He⁺ in a spherical cavity with a harmonic potential: Temple and Lehmann bounds

In atomic units, H = −½∇² − 2/r + 0.005r² acts in the 3D continuum region r < 5, with ψ = 0 at r = 5. Enclose E, the lowest level with ℓ = 2. Levels are counted within that sector.

Bounds, including intermediate ones, are rounded outwards (lower ones down, upper ones up). Gaps and percentages come from the printed numbers.

If E < ρ ≤ E₂, the second level, then (H − E)(H − ρ) ≥ 0. That gives Temple's E ≥ ⟨H⟩ − variance/(ρ − ⟨H⟩) whenever ⟨H⟩ < ρ. The term 0.005r² is at least 0. Removing the wall at r = 5 lowers every level, to the Coulomb level n = 2 + 2 = 4, so E₂ ≥ −2²/(2·4²) = −0.1250. A share 0.37 of the kinetic energy holds −2/r above its level n = 3, −(2/9)/0.37. The other 0.63 sees the empty cavity, whose second level exceeds 1.654, so E₂ ≥ 0.63·1.654 − (2/9)/0.37 ≥ 0.4414. The tangent 2/r ≤ 2/r² + 1/2 turns the empty cavity's Bessel order 5/2 into 3/2. That function's second positive zero exceeds 7.725, so E₂ ≥ 7.725²/50 − 1/2 ≥ 0.6935. Rounding down, take ρ = 0.69.

Put r = 5x and write the radial function as r² f(x). On 0 < x < 1,
  Hf = [−4x f″ − 24f′ − (80 − 25x³)f]/(200x).
The measure is x⁶ dx, and f needs f(1) = 0. The first three basis functions are
  f₁ = 1 − x,  Hf₁ = −(7/25)/x + 2/5 + (1/8)x² − (1/8)x³
  f₂ = x − x²,  Hf₂ = −(3/25)/x − 3/25 + (2/5)x + (1/8)x³ − (1/8)x⁴
  f₃ = x² − x³,  Hf₃ = −7/25 + (2/25)x + (2/5)x² + (1/8)x⁴ − (1/8)x⁵
i, j | ⟨fᵢ, fⱼ⟩ | ⟨fᵢ, Hfⱼ⟩ | ⟨Hfᵢ, Hfⱼ⟩
1, 1 | 1/252 | 101/138600 | 4904173/3603600000
1, 2 | 1/360 | 59/79200 | ≈0.00162236777
2, 2 | 1/495 | 2813/3603600 | 3538009/1801800000
1, 3 | 1/495 | 361/514800 | 647677/360360000
2, 3 | 1/660 | 9019/12012000 | ≈0.00220869564
3, 3 | 1/858 | 6649/9009000 | ≈0.00252268873

Alone, f₁ has ⟨H⟩ = 101/550 ≈ 0.1836 and variance 0.30923. Subtracting 0.30923/0.5064 ≈ 0.611 gives E ≥ −0.428.
The 2×2 secular equation 1201200ε² − 1722920ε + 55507 = 0 has roots 0.032975 and 1.4014 (rounded up), so E ≤ 0.032975. Lehmann's vector, which maximizes the Temple bound, is near
  f = 4f₁ − 3f₂ = 4 − 7x + 3x²,
  Hf = −(19/25)/x + 49/25 − (6/5)x + ½x² − (7/8)x³ + (3/8)x⁴,
with ⟨H⟩ = 581/10816 ≈ 0.0537 and variance 0.03110. Subtracting 0.03110/0.6363 ≈ 0.0489 gives E ≥ 0.0048.
The 3×3 secular equation ε³ − 4.38451ε² + 3.13649ε − 0.0531705 ≈ 0 has roots 0.017373, 0.87692 and 3.4903 (rounded up), so E ≤ 0.017373. Lehmann's vector is near
  f = 9f₁ − 13f₂ + 5f₃ = 9 − 22x + 18x² − 5x³,
  Hf = −(24/25)/x + 94/25 − (24/5)x + (25/8)x² − (11/4)x³ + (9/4)x⁴ − (5/8)x⁵,
with ⟨H⟩ = 2109/96680 ≈ 0.02181 and variance 0.004808. Subtracting 0.004808/0.6682 ≈ 0.00720 gives E ≥ 0.01461.

More polynomials close the gap, which is given relative to Δ = E₂ − E ≈ 0.839:
functions | Ritz upper | Temple with Ritz's vector | Lehmann lower | gap/Δ | seconds
1 | 0.19 | −0.43 | −0.43 | 0.74 | 0.001
2 | 0.033 | −0.061 | 0.007 | 0.031 | 0.002
3 | 0.0174 | 0.0089 | 0.0148 | 0.0031 | 0.003
4 | 0.016707 | 0.016522 | 0.016630 | 9.2e-5 | 0.004
6 | 0.0166983003 | 0.0166982813 | 0.0166982903 | 1.2e-8 | 0.007

The lower bound that each floor gives, with three functions (the last is min Hψ/ψ for a polynomial with one node):
floor | ρ | Lehmann
free atom | −0.125 | no bound
shared kinetic energy | 0.4414 | 0.01251
inverse-square tangent | 0.6935 | 0.01489
local energy | 0.855 | 0.01642
At ρ = 0.69, raising the lower bound from 0.0148 to 0.0166982903 closes 73% of the 3-function gap.

Local-energy bounds on the same level with ∂ψ/∂r = −σψ at r = 5:
σ | lower | upper
0 | −0.21386 | −0.21385
0.2 | −0.16458 | −0.16457
2 | −0.03612 | −0.03611
∞ (ψ = 0) | 0.01669 | 0.01670
The level crosses zero between σ = 2 and ∞.